A donor in a square quantum well in a strong magnetic field

A unit charge sits at the origin, and the electron is kept to −0.5 < z < 0.5 by hard walls, with no image forces. In effective atomic units the nonrelativistic electron has H = ½(p + A)² − 100 − 1/r, with A = 100(−y, x, 0), so B = 200, and the lowest Landau level is at 0. In the 3D continuum, enclose E, the second level with L_z = −2.

Bounds, including those on constants and percentages, are rounded outwards (lower ones down, upper ones up), as are the least and greatest depths. Gaps and percentages come from the printed numbers.

Binding is measured from the empty well's second level, 2π² ≈ 19.739209.

The Landau level n costs 200n. Let Vₙ(z) be the attraction's element between levels 0 and n. A unit charge at the origin has V₀ = 10·[(3 − 4ζ² + 4ζ⁴)g + 6ζ − 4ζ³]/8, with ζ = 10·|z| and g = √π exp(ζ²) erfc ζ. That peaks at (3/8)√(100π) ≤ 6.65, where (Vₙ/V₀)² = 1/12, 3/128 and 5/512 for n = 1, 2, 3, and falls as 1/|z| − 0.015/|z|³. On n ≥ 1, a computed matrix norm gives 1/r ≤ 0.53n√B, so the attraction and E use at most 0.53/√200 + 19.740/200 ≤ 0.14 of those levels' cost. Completing the square on them puts E between the second levels of the 1D wells V₀ and
  W = V₀ + Y/0.86,  Y = Σ Vₙχₙ over all n ≥ 1.
Freezing z gives χₙ = Vₙ/(200n), and Schur's test allows the smoothed χₙ = (200n + ½p_z²)⁻¹Vₙ, taken on the whole line. The table's Y is summed from unrounded Vₙ.
z | axial attraction | V₀ | V₁ | V₂ | frozen Y | smoothed Y
0 | ∞ | 6.65 | 1.92 | 1.0 | 0.022 | 0.018
0.05 | 20.0 | 6.19 | 1.57 | 0.73 | 0.014 | 0.013
0.1 | 10.0 | 5.34 | 1.04 | 0.39 | 0.0059 | 0.0060
0.2 | 5.00 | 3.86 | 0.425 | 0.097 | 9.3e-4 | 0.0011
0.4 | 2.50 | 2.30 | 0.0985 | 0.0095 | 4.9e-5 | 5.6e-5

The nodes of u″ = −q²u, q² = 2(depth + ε), count the levels below ε. Take ε = 16.01 with the frozen W's greatest depth in each step, and ε = 16.42 with V₀'s least. Start from u(0) = 0, by symmetry, and carry q and u′/u unrounded.
z | greatest | q | final u′/u | least | q | final u′/u
0 to 0.09 | 6.68 | 6.74 | 9.72 | 5.51 | 6.62 | 9.76
0.09 to 0.12 | 5.53 | 6.56 | 6.49 | 4.99 | 6.54 | 6.53
0.12 to 0.15 | 5.01 | 6.48 | 4.35 | 4.52 | 6.47 | 4.38
0.15 to 0.18 | 4.54 | 6.41 | 2.74 | 4.1 | 6.41 | 2.77
0.18 to 0.21 | 4.12 | 6.35 | 1.40 | 3.73 | 6.35 | 1.43
0.21 to 0.23 | 3.75 | 6.29 | 0.592 | 3.52 | 6.32 | 0.606
0.23 to 0.26 | 3.53 | 6.25 | −0.584 | 3.23 | 6.27 | −0.577
0.26 to 0.3 | 3.25 | 6.21 | −2.21 | 2.9 | 6.22 | −2.21
0.3 to 0.33 | 2.92 | 6.15 | −3.60 | 2.69 | 6.18 | −3.61
0.33 to 0.38 | 2.7 | 6.12 | −6.79 | 2.4 | 6.14 | −6.82
0.38 to 0.5 | 2.41 | 6.07 | −8180 | 1.89 | 6.05 | 9380 (after a node)
With 0 and 1 nodes in z > 0, 16.01 ≤ E ≤ 16.42.

With fine steps, and χ₁ to χ_N smoothed and used in the trial f(z)(|0⟩ + Σχₙ|n⟩):
N | lower | upper | gap/binding | seconds
0 | 16.2187 | 16.2205 | 0.051% | 0.2
1 | 16.21865 | 16.21961 | 0.027% | 0.1
3 | 16.21864 | 16.21954 | 0.026% | 0.1
10 | 16.21864 | 16.21954 | 0.026% | 0.1
Relative gaps use the electron's binding energy at the best upper bound, 3.519669. The adiabatic approximation, which keeps V₀ alone, has its level between 16.22030 and 16.22049. So the fine steps account for a gap of at most 0.0054%, and that approximation misses between 0.021% and 0.051% of the binding.

The adiabatic state has ⟨V₀⟩ ≈ 3.53 and √⟨z²⟩ ≈ 0.263 (uncertified), and rms distance from the axis √(6/200) ≈ 0.173.

Varying the lower wall's z at fixed width:
lower wall's z | lower | upper
0 | 17.33061 | 17.33112
−0.125 | 16.50601 | 16.50695
−0.25 | 15.9774 | 15.9785
−0.375 | 16.05742 | 16.05840
−0.5 | 16.21864 | 16.21954